Stability against breakup of charges (−1, −1, −1, +4) of masses (5, 3, 3, 1) in a plane

Four point charges move in a continuous plane, with H = Σ pᵢ²/2mᵢ + Σᵢ<ⱼ qᵢqⱼ/rᵢⱼ and ħ = 1. Particles 1 to 4 have charges −1, −1, −1, +4 and masses 5, 3, 3, 1. E is the bottom of the spectrum, at zero total momentum, with identical particles symmetric in space. Labels such as 14 name groups of particles. Is there a bound state, and by how much?

All bounds are rounded outwards (lower ones down, upper ones up). Percentages come from the printed numbers and, except the first trial function's, are rounded down.

By the HVZ theorem the continuum starts at the lowest breakup into two fragments. A trial energy proves binding only against lower bounds on those. A fragment with no attraction counts as 0, and a pair with attraction −g/r and ν = 1/mᵢ + 1/mⱼ has −2g²/ν. Triples are bounded below by a verified local energy (Barta) or by their pairs. Upper bounds come from Gaussians or from their own breakups. Rounded outwards:
14: g = 4, ν = 1.2, energy [−26.667, −26.666]
24, 34: g = 4, ν = 4/3, energy −24
124, 134: [−49.078, −48.921], at least 83% below its pair 14
234: [−45.716, −45.541], at least 89% below its pair 24

The breakups, up to symmetry, are:
fragments | their charges | energy
124 + 3 | +2, −1 | [−49.078, −48.921]
234 + 1 | +2, −1 | [−45.716, −45.541]
14 + 23 | +3, −2 | [−26.667, −26.666]
12 + 34 | −2, +3 | −24
123 + 4 | −3, +4 | 0
The lowest is 124 + 3. If the lowest breakup has oppositely charged fragments, their 1/r tail binds them. Here every breakup is of that type. So the system is bound whatever a trial function gives.

A first trial function is exp(−Σ aᵢⱼrᵢⱼ²), with a₁₄ = 13, a₂₄ = a₃₄ = 9.0 and the rest zero. Its kinetic energy is Σaν ≈ (13 × 1.2 + 2 × 9.0 × 4/3) ≈ 39.6. Each ⟨1/r⟩ is √(2π/Ω), where Ω is the pair's resistance in a network of conductances aᵢⱼ: Ω₁₂ = Ω₁₃ = 0.1880, Ω₁₄ = 0.07692, Ω₂₃ = 0.2222, Ω₂₄ = Ω₃₄ = 0.1111. The potential energy is 2 × 5.781 − 4 × 9.038 + 5.318 − 8 × 7.520 ≈ −79.4. The total, about −39.8, is 19% short of −49.078.

Sums of such Gaussians, symmetrized and with every aᵢⱼ locally optimized as a random search adds terms, under a growing cap on their widths, give in ball arithmetic the upper bounds U. Margins are relative, and rounded down.
Gaussians | U | margin below −49.078 | below −48.921 (no proof) | seconds
1 | −52.3 | 6.56% | 6.90% | 0.01
3 | −61.3 | 24.9% | 25.3% | 0.05
8 | −63.8 | 29.9% | 30.4% | 0.2
20 | −64.399 | 31.2% | 31.6% | 0.6
60 | −64.489 | 31.4% | 31.8% | 1.9
200 | −64.495 | 31.4% | 31.8% | 8.9

U first passes −49.078 with one Gaussian. The system is bound, by at least 15.4. A separate splitting of H into triples gives E ≥ −67.74, so the binding energy is at most 18.9.

In the last trial state (⟨1/r⟩ is rounded so as to raise the energy, and ⟨r⟩ is uncertified):
pairs | qᵢqⱼ | ⟨1/r⟩ | ⟨r⟩ | ⟨r⟩ of the pair alone
12, 13 | +1 | 9.0925 | 0.177 | –
14 | −4 | 14.168 | 0.136 | 0.150
23 | +1 | 8.1784 | 0.197 | –
24, 34 | −4 | 12.334 | 0.157 | 0.167